Density-matrix bounds for the metaphosphate ion (PO₃⁻) along its umbrella motion at P, (10e, 9o)

The model geometry is planar D3h, with these bond lengths in Å: each P–O 1.50. The three bonds of P make equal angles θ with a plane through it, and are tilted rigidly, at fixed azimuths, to θ = 0°, 10°, 15°, 20°, 25° and 30°. At each point H is the Coulomb Hamiltonian of 10 electrons in the 9 natural orbitals of a ¹A′ CASSCF/cc-pVDZ solution, with 15 inner orbitals (10 a′, 5 a″) kept full. This finite model is defined by its integrals in double precision, and its lower bounds say nothing about the continuum.

Orbitals at 10° (Cs labels; main atomic weights; outer means beyond the valence shells):
1 (a″): σ(P–O2, P–O3); O2/O3 2p 83%, P 3p 9%
2 (a′): σ(P–O1); O1 2p 59%, P 3s 15%
3 (a′): π(P–O); O1 2p 32%, O2/O3 2p 30%, P 3p 28%
4 (a″): nonbonding; O2/O3 2p 87%, P 3p 9%
5 (a′): nonbonding; O1 2p 61%, O2/O3 2p 29%
6 (a′): π*(P–O); P 3p 36%, O2/O3 2p 30%, P 3s 16%
7 (a′): σ*(P–O); P 3s 26%, P 3p 22%, O1 2p 15%, non-valence 18%
8 (a″), 9 (a′): partly outer

E(θ) is H's lowest singlet eigenvalue, in millihartree (mEh) from −565.381 hartree. The correlation energy will mean its depth below the restricted Hartree–Fock solution of H that is reached from Φ, the closed-shell determinant of these orbitals with most weight in that state. How do the lower bounds hold up along this path, and do MP2 or coupled cluster fall below them?

Energy bounds are rounded outwards (lower ones down, upper ones up), and MP2, CCSD and CCSD(T) energies towards E. The bounds' gaps, and the percentages that follow, come from the printed numbers.

⟨H⟩ is linear in the one- and two-electron density matrices (the moments), so its minimum under conditions that every state obeys is a lower bound, here certified in interval arithmetic. The minimizing moments are called the optimum. With annihilators a, occupations n = a†a and their total N, ⟨B†B⟩ ≥ 0 for any linear combination B of monomials aa (D), a†a† (Q) or a†a (G). For aaa (T1) or a†aa (T2), the three-electron terms cancel in ⟨B†B + BB†⟩ ≥ 0. The moments are spin-invariant, and obey the sum rules ⟨X(N − 10)⟩ = ⟨XS_z⟩ = 0 for X = 1 or a†a.

Full CI gives the trial state Ψ (¹A′), which is numerically exact, so the gaps below are the lower bounds' own slack.
θ | natural occupations | weight of Φ | correlation energy | E ≤
0° | 1.99 1.98 1.97 1.97 1.97 0.05 0.03 0.01 0.01 | 0.95 | 102 | −127.868
10° | 2.00 1.98 1.97 1.96 1.96 0.07 0.03 0.02 0.02 | 0.93 | 111 | −111.517
15° | 2.00 1.98 1.97 1.95 1.95 0.09 0.03 0.02 0.02 | 0.92 | 117 | −86.672
20° | 2.00 1.98 1.97 1.94 1.93 0.11 0.03 0.03 0.02 | 0.91 | 126 | −50.049
25° | 2.00 1.98 1.96 1.92 1.90 0.15 0.04 0.03 0.02 | 0.88 | 136 | −0.057
30° | 2.00 1.98 1.96 1.91 1.82 0.23 0.05 0.04 0.02 | 0.84 | 151 | 66.374

Lower bounds, with each gap as a share of the correlation energy:
θ | DQ | DQG | DQG+T1 | DQG+T1+T2
0° | −386 (253%) | −136.55 (8.5%) | −131.42 (3.5%) | −128.203 (0.33%)
10° | −395 (255%) | −122.99 (10%) | −116.19 (4.2%) | −111.899 (0.34%)
15° | −388 (258%) | −100.12 (11%) | −92.18 (4.7%) | −87.091 (0.36%)
20° | −373 (256%) | −65.83 (13%) | −56.52 (5.1%) | −50.522 (0.38%)
25° | −348 (256%) | −18.32 (13%) | −7.58 (5.5%) | −0.610 (0.41%)
30° | −310 (249%) | 45.7 (14%) | 57.78 (5.7%) | 65.694 (0.45%)
mean seconds | 0.4 | 0.7 | 1.6 | 16

Next is the DQG optimum, uncertified. An eigenvalue is the least value of a condition's mean square over B with coefficients of norm 1 (– if above −10⁻⁵).
θ | DQG gap | largest difference from Ψ's occupations | T1 eigenvalue | T2 eigenvalue | gap closed by T1
0° | 8.682 | 0.011 | −0.0041 | −0.0065 | 59%
10° | 11.473 | 0.019 | −0.0055 | −0.0082 | 59%
15° | 13.448 | 0.025 | −0.0066 | −0.010 | 59%
20° | 15.781 | 0.033 | −0.0077 | −0.012 | 59%
25° | 18.263 | 0.041 | −0.0098 | −0.015 | 59%
30° | 20.674 | 0.049 | −0.012 | −0.019 | 58%

At 10°, Ψ has the leading weights |222220000⟩ 0.933, |222022000⟩ 0.0084, |222202000⟩ 0.0069 (digits are occupations of that point's natural orbitals, in order). The DQG optimum violates T1, for example on orbitals 4 [nonbonding], 6 [π*(P–O)] and 8, 9 [partly outer]. Take B₁ = a₉↑a₈↑a₄↑ and B₂ = a₈↑a₆↑a₄↑ (braces are anticommutators).
rounded mean of | Ψ | DQG
{B₁†, B₁} = n₄↑n₈↑n₉↑ + (1−n₄↑)(1−n₈↑)(1−n₉↑) = 1 − n₄↑ − n₈↑ − n₉↑ + n₄↑n₈↑ + n₄↑n₉↑ + n₈↑n₉↑ | 0.0131 | 0.0179
{B₂†, B₂} = n₄↑n₆↑n₈↑ + (1−n₄↑)(1−n₆↑)(1−n₈↑) | 0.0019 | −0.0006
{B₁†, B₂} = −[n₄↑n₈↑ − (1−n₄↑)(1−n₈↑)]a†₉↑a₆↑ = (1 − n₄↑ − n₈↑)a†₉↑a₆↑ | −0.0048 | −0.0052
The last column's −0.0006 for B₂ is already impossible, and the cross term makes it worse. For B = B₁ + 3B₂, ⟨B†B + BB†⟩ = 0.0179 − 9×0.0006 − 6×0.0052 = −0.0187, against 0.0014 in Ψ. Alone, this 2×2 block gives E ≥ −122.77, closing 1.9% of the gap.

That optimum also violates T2, for example on orbitals 2 [σ(P–O1)], 3 [π(P–O)], 6 [π*(P–O)] and 7 [σ*(P–O)]. Take B₁ = a†₆↓a₇↑a₃↑ and B₂ = a†₆↓a₇↑a₂↑.
rounded mean of | Ψ | DQG
{B₁†, B₁} = n₃↑(1−n₆↓)n₇↑ + (1−n₃↑)n₆↓(1−n₇↑) = n₆↓ − n₃↑n₆↓ + n₃↑n₇↑ − n₆↓n₇↑ | 0.0123 | 0.0079
{B₂†, B₂} = n₂↑(1−n₆↓)n₇↑ + (1−n₂↑)n₆↓(1−n₇↑) | 0.0051 | 0.0009
{B₁†, B₂} = [(1−n₆↓)n₇↑ − n₆↓(1−n₇↑)]a†₃↑a₂↑ = −(n₆↓ − n₇↑)a†₃↑a₂↑ | 0.0062 | 0.0057
In the last column the cross term's size exceeds the Cauchy–Schwarz limit √(0.0079×0.0009) = 0.0027. For B = B₁ − 2B₂, ⟨B†B + BB†⟩ = 0.0079 + 4×0.0009 − 4×0.0057 = −0.0113, against 0.0079 in Ψ. Alone, this 2×2 block gives E ≥ −122.89, closing 0.9% of the gap.

At 30°, where the DQG gap is largest in mEh, Ψ has the leading weights |222220000⟩ 0.840, |222202000⟩ 0.063, |222111100⟩ 0.024. The DQG optimum violates T1, for example on orbitals 3 [π(P–O1)], 6 [π*(P–O)] and 8 [σ*(P–O1)]. For B = a₈↑a₆↑a₃↑, {B†, B} = n₃↑n₆↑n₈↑ + (1−n₃↑)(1−n₆↑)(1−n₈↑) = 1 − n₃↑ − n₆↑ − n₈↑ + n₃↑n₆↑ + n₃↑n₈↑ + n₆↑n₈↑ has the mean 0.003 in Ψ, but −0.006 in that optimum. Alone, this inequality gives E ≥ 46.1, closing 1.9% of the gap.

That optimum also violates T2, for example on orbitals 6 [π*(P–O)] and 7 [σ*(P–O2, P–O3)]. For B = a†₇↓a₇↑a₆↑, {B†, B} = n₆↑n₇↑(1−n₇↓) + (1−n₆↑)(1−n₇↑)n₇↓ = n₇↓ + n₆↑n₇↑ − n₆↑n₇↓ − n₇↑n₇↓ has the mean 0.003 in Ψ, but −0.005 in that optimum. Alone, this inequality gives E ≥ 46.1, closing 1.9% of the gap.

MP2, CCSD (iterated from the CISD amplitudes) and CCSD(T) are floating-point values for the same H, on the restricted Hartree–Fock solution that Φ relaxes to.
θ | HOMO–LUMO gap (hartree) | MP2 | CCSD | CCSD(T)
0° | 0.81 | −106.5 | −126.48 | −127.51
10° | 0.68 | −86.3 | −109.90 | −111.11
15° | 0.61 | −58.6 | −84.84 | −86.22
20° | 0.55 | −18.1 | −47.9 | −49.53
25° | 0.49 | 37.3 | 2.5 | 0.54
30° | 0.43 | 112.8 | 69.8 | 67.08
All the values shown lie above the upper bounds, and so above E.

One point's lower bound and another's upper bound enclose E(30°) − E(0°), which the trial energies put at 194.242.
conditions | at least | at most | width over that
DQG | 45.7 − (−127.868) = 173.568 | 66.374 − (−136.55) = 202.924 | 15%
DQG+T1 | 57.78 − (−127.868) = 185.648 | 66.374 − (−131.42) = 197.794 | 6.3%
DQG+T1+T2 | 65.694 − (−127.868) = 193.562 | 66.374 − (−128.203) = 194.577 | 0.52%
DQG proves that 0° is the lowest of these points in this orbital space, whereas DQ cannot rule out 10°, 15°, 20°, 25° or 30°.